Building Bazley's bound for ¹Σ⁺, ³Σ⁺ and ³Π in BLiH⁷⁺ (line with spacings R and 2R, R = 0.8 bohr)

Two electrons move in the continuum around fixed nuclei: Li, B and H lie on a line in that order, with spacings R and 2R, where R = 0.8. In atomic units Ĥ = h₁ + h₂ + 1/r₁₂, with h = −∇²/2 − 3/r_Li − 5/r_B − 1/r_H. Energies omit the nuclear repulsion, 15/0.8 + 5/1.6 + 3/2.4 = 23.125. The point group is C∞v, of whose rotations about the z axis only multiples of 45° are used to sort the states. In each of the sectors ¹Σ⁺ (totally symmetric), ³Σ⁺ and ³Π (transforming like x), the levels are E₀ ≤ E₁ ≤ …, with each multiplet counted once. Which configurations carry the lower bound on E₀?

Bounds are rounded outwards (lower ones down, upper ones up). Gaps and percentages come from the printed numbers.

The states of h below −1.96 are counted by the eigenvalues above 1 of its Birman–Schwinger kernel. Expanding that in 1950 Sturmians, with a bound on the rest, shows that eigenvalue number 31 is at most 0.961, so there are only 30: 10×σ + 6×π + 3×δ + φ. Gaussian orbitals |i⟩ approximate those, and 3×σ + 2×π more, marked °, allow for correlation. Bounds on their residuals prove h ≥ Σ eᵢ|i⟩⟨i| − 1.96(1 − P), where P projects on all 37. These are the main ones used below, with their radius about the centre of charge, their mean inverse distance from each kind of centre (which shows where they sit) and their e:

orbital | √⟨r²⟩ | ⟨1/r_Li⟩ | ⟨1/r_B⟩ | ⟨1/r_H⟩ | e
1σ | 0.360 | 1.36 | 4.90 | 0.61 | −16.988
2σ | 0.798 | 3.24 | 1.61 | 0.45 | −10.393
1π | 0.892 | 1.15 | 1.45 | 0.54 | −6.723
3σ | 1.14 | 0.75 | 1.38 | 0.86 | −6.089
4σ | 1.2 | 1.17 | 1.08 | 0.70 | −4.789
5σ | 1.6 | 1.08 | 0.86 | 0.51 | −4.338
2π | 1.4 | 0.94 | 0.90 | 0.55 | −4.184
6σ | 2.0 | 0.61 | 0.82 | 1.09 | −3.522
3π | 1.9 | 0.63 | 0.76 | 0.48 | −3.468
9σ | 2.9 | 0.59 | 0.51 | 0.32 | −2.425
6π | 3.3 | 0.40 | 0.46 | 0.34 | −2.092
10σ | 3.4 | 0.35 | 0.47 | 0.51 | −2.056
11σ° | 1.3 | 3.21 | 2.01 | 0.47 | −0.958
12σ° | 1.4 | 1.64 | 1.88 | 0.54 | −0.479
8π° | 1.4 | 1.01 | 2.35 | 0.54 | −0.023
13σ° | 1.3 | 1.14 | 4.25 | 0.66 | 0.431

Without repulsion a configuration has its bare energy, the sum of its e. A state with an electron outside P is only known to lie above −16.988 − 1.96 = −18.948, a ceiling on every bound from these orbitals. Bazley's projection restores part of the repulsion: by Cauchy–Schwarz, 1/r₁₂ is at least the operator that is (Q r₁₂ Q)⁻¹ on a set Q of configurations and 0 elsewhere, so that replacement lowers every level. A bound is set either by an eigenvalue of the matrix inside Q or by something left outside. Q starts from the lowest configuration. Each later step adds the lowest one outside if that holds the bound down, and otherwise the one that gains most at that step. The first few give a certificate: with their bare energies D on a diagonal and a rounded matrix M ≥ Q r₁₂ Q, completing squares in D + M⁻¹ − x leaves as many negative ones as there are eigenvalues below x. That is done with the exact M⁻¹ and shown rounded, without terms under 0.0005, and rounding M and x can leave it a little below the table's row for the same configurations. The conclusions use each table's last row, and not these short certificates.

¹Σ⁺ has 13·14/2 (σ⊗σ) + 8·9/2 (π⊗π) + 3·4/2 (δ⊗δ) + 1·2/2 (φ⊗φ) = 134 configurations. From above, 256 correlated Gaussians give −31.0891, which leaves 2.8869 to recover from bare (1σ)².

added to Q | its bare energy | bound set by | E₀ ≥ | recovered
(1σ)² | −16.988 − 16.988 = −33.976 | Q's matrix | −31.756 | 76.9%
1σ 2σ | −16.988 − 10.393 = −27.381 | Q's matrix | −31.700 | 78.8%
1σ 3σ | −16.988 − 6.089 = −23.077 | Q's matrix | −31.651 | 80.5%
1σ 13σ° | −16.988 + 0.431 = −16.557 | Q's matrix | −31.608 | 82.0%
1σ 6σ | −16.988 − 3.522 = −20.510 | Q's matrix | −31.574 | 83.2%
1σ 10σ | −16.988 − 2.056 = −19.044 | Q's matrix | −31.539 | 84.4%
1σ 11σ° | −16.988 − 0.958 = −17.946 | Q's matrix | −31.529 | 84.8%
all 134 |  | Q's matrix | −31.350 | 91.0%

For the first three, with x = −31.662:

rows of M | rows of M⁻¹, to four decimals | diagonal of D + M⁻¹ − x
0.452  −0.106  −0.110 | 2.3363  0.2942  0.2258 | 0.0223
−0.106  0.801  0.053 | 0.2942  1.2896  −0.0337 | 5.5706
−0.110  0.053  1.069 | 0.2258  −0.0337  0.9604 | 9.5454

The quadratic form is about 9.545(v₃ + 0.024v₁ − 0.004v₂)² + 5.570(v₂ + 0.053v₁)² + 0.0014v₁². Outside Q nothing is below 1σ 4σ at −21.777, so E₀ ≥ −31.662, against the table's −31.651.

³Σ⁺ has 13·12/2 (σ⊗σ) + 8·7/2 (π⊗π) + 3·2/2 (δ⊗δ) = 109 configurations. From above, 256 correlated Gaussians give −26.1254, which leaves 1.2556 to recover from bare 1σ 2σ.

added to Q | its bare energy | bound set by | E₀ ≥ | recovered
1σ 2σ | −16.988 − 10.393 = −27.381 | Q's matrix | −26.261 | 89.2%
1σ 5σ | −16.988 − 4.338 = −21.326 | Q's matrix | −26.241 | 90.8%
1σ 12σ° | −16.988 − 0.479 = −17.467 | Q's matrix | −26.230 | 91.7%
1σ 9σ | −16.988 − 2.425 = −19.413 | Q's matrix | −26.216 | 92.8%
2σ 3σ | −10.393 − 6.089 = −16.482 | Q's matrix | −26.207 | 93.5%
2σ 12σ° | −10.393 − 0.479 = −10.872 | Q's matrix | −26.201 | 94.0%
2σ 6σ | −10.393 − 3.522 = −13.915 | Q's matrix | −26.196 | 94.4%
all 109 |  | Q's matrix | −26.149 | 98.1%

For the first three, with x = −26.232:

rows of M | rows of M⁻¹, to four decimals | diagonal of D + M⁻¹ − x
0.894  −0.169  −0.083 | 1.1544  0.1365  0.1086 | 0.0054
−0.169  1.610  −0.227 | 0.1365  0.6548  0.1370 | 5.5608
−0.083  −0.227  1.168 | 0.1086  0.1370  0.8905 | 9.6555

The quadratic form is about 9.655(v₃ + 0.011v₁ + 0.014v₂)² + 5.559(v₂ + 0.024v₁)² + 0.0010v₁². Outside Q nothing is below 1σ 3σ at −23.077, so E₀ ≥ −26.232, against the table's −26.230.

³Π has 13·8 (σ⊗π) + 8·3 (π⊗δ) + 3·1 (δ⊗φ) = 131 configurations. From above, 256 correlated Gaussians give −22.4745, which leaves 1.2365 to recover from bare 1σ 1π.

added to Q | its bare energy | bound set by | E₀ ≥ | recovered
1σ 1π | −16.988 − 6.723 = −23.711 | Q's matrix | −22.632 | 87.3%
1σ 3π | −16.988 − 3.468 = −20.456 | Q's matrix | −22.600 | 89.9%
1σ 8π° | −16.988 − 0.023 = −17.011 | Q's matrix | −22.585 | 91.1%
1σ 6π | −16.988 − 2.092 = −19.080 | Q's matrix | −22.565 | 92.7%
1π 3σ | −6.723 − 6.089 = −12.812 | Q's matrix | −22.556 | 93.4%
1σ 2π | −16.988 − 4.184 = −21.172 | Q's matrix | −22.552 | 93.7%
2σ 2π | −10.393 − 4.184 = −14.577 | Q's matrix | −22.550 | 93.9%
all 131 |  | Q's matrix | −22.507 | 97.4%

For the first three, with x = −22.587:

rows of M | rows of M⁻¹, to four decimals | diagonal of D + M⁻¹ − x
0.927  −0.247  −0.094 | 1.1388  0.1730  0.1381 | 0.0148
−0.247  1.826  −0.250 | 0.1730  0.5917  0.1509 | 2.7227
−0.094  −0.250  1.088 | 0.1381  0.1509  0.9657 | 6.5417

The quadratic form is about 6.542(v₃ + 0.021v₁ + 0.023v₂)² + 2.719(v₂ + 0.062v₁)² + 0.0013v₁². Outside Q nothing is below 1σ 2π at −21.172, so E₀ ≥ −22.587, against the table's −22.585.

Taking out of the full Q every configuration with an orbital of one symmetry lowers the bounds by:

orbitals | ¹Σ⁺ | ³Σ⁺ | ³Π
σ | 2.626 (to bare (1σ)²) | 1.232 (to bare 1σ 2σ) | 1.204 (to bare 1σ 1π)
π | 0.065 | 0.008 | 1.204 (to bare 1σ 1π)
δ | under 0.001 | under 0.001 | 0.005
φ | under 0.001 | unused | under 0.001

The full bounds took 14 s. In the vector that attains each (uncertified), the slack comes from the projected repulsion and from replacing h by e. Those two parts reach from the unrounded bound up to that vector's own true energy, and so need not add up to the gap to the Gaussians' upper bound. That gap is also given relative to the ionization energy (the ion's ground energy, from a separate trial function, less this level's upper bound: −16.983 + 31.089 = 14.106 for ¹Σ⁺, −16.983 + 26.125 = 9.142 for ³Σ⁺, −16.983 + 22.474 = 5.491 for ³Π).

sector | leading weights | true − projected repulsion | ⟨h₁ + h₂⟩ − bare | gap
¹Σ⁺ | (1σ)² 0.990, 1σ 2σ 0.0055, 1σ 3σ 0.0018 | 2.7992 − 2.5327 = 0.2665 | 0.0170 | 0.2609 (1.8%)
³Σ⁺ | 1σ 2σ 0.997, 1σ 5σ 0.0011 | 1.2288 − 1.2145 = 0.0143 | 0.0105 | 0.0236 (0.26%)
³Π | 1σ 1π 0.989, 1σ 3π 0.0069, 1σ 2π 0.0012 | 1.1899 − 1.1633 = 0.0266 | 0.0104 | 0.0325 (0.59%)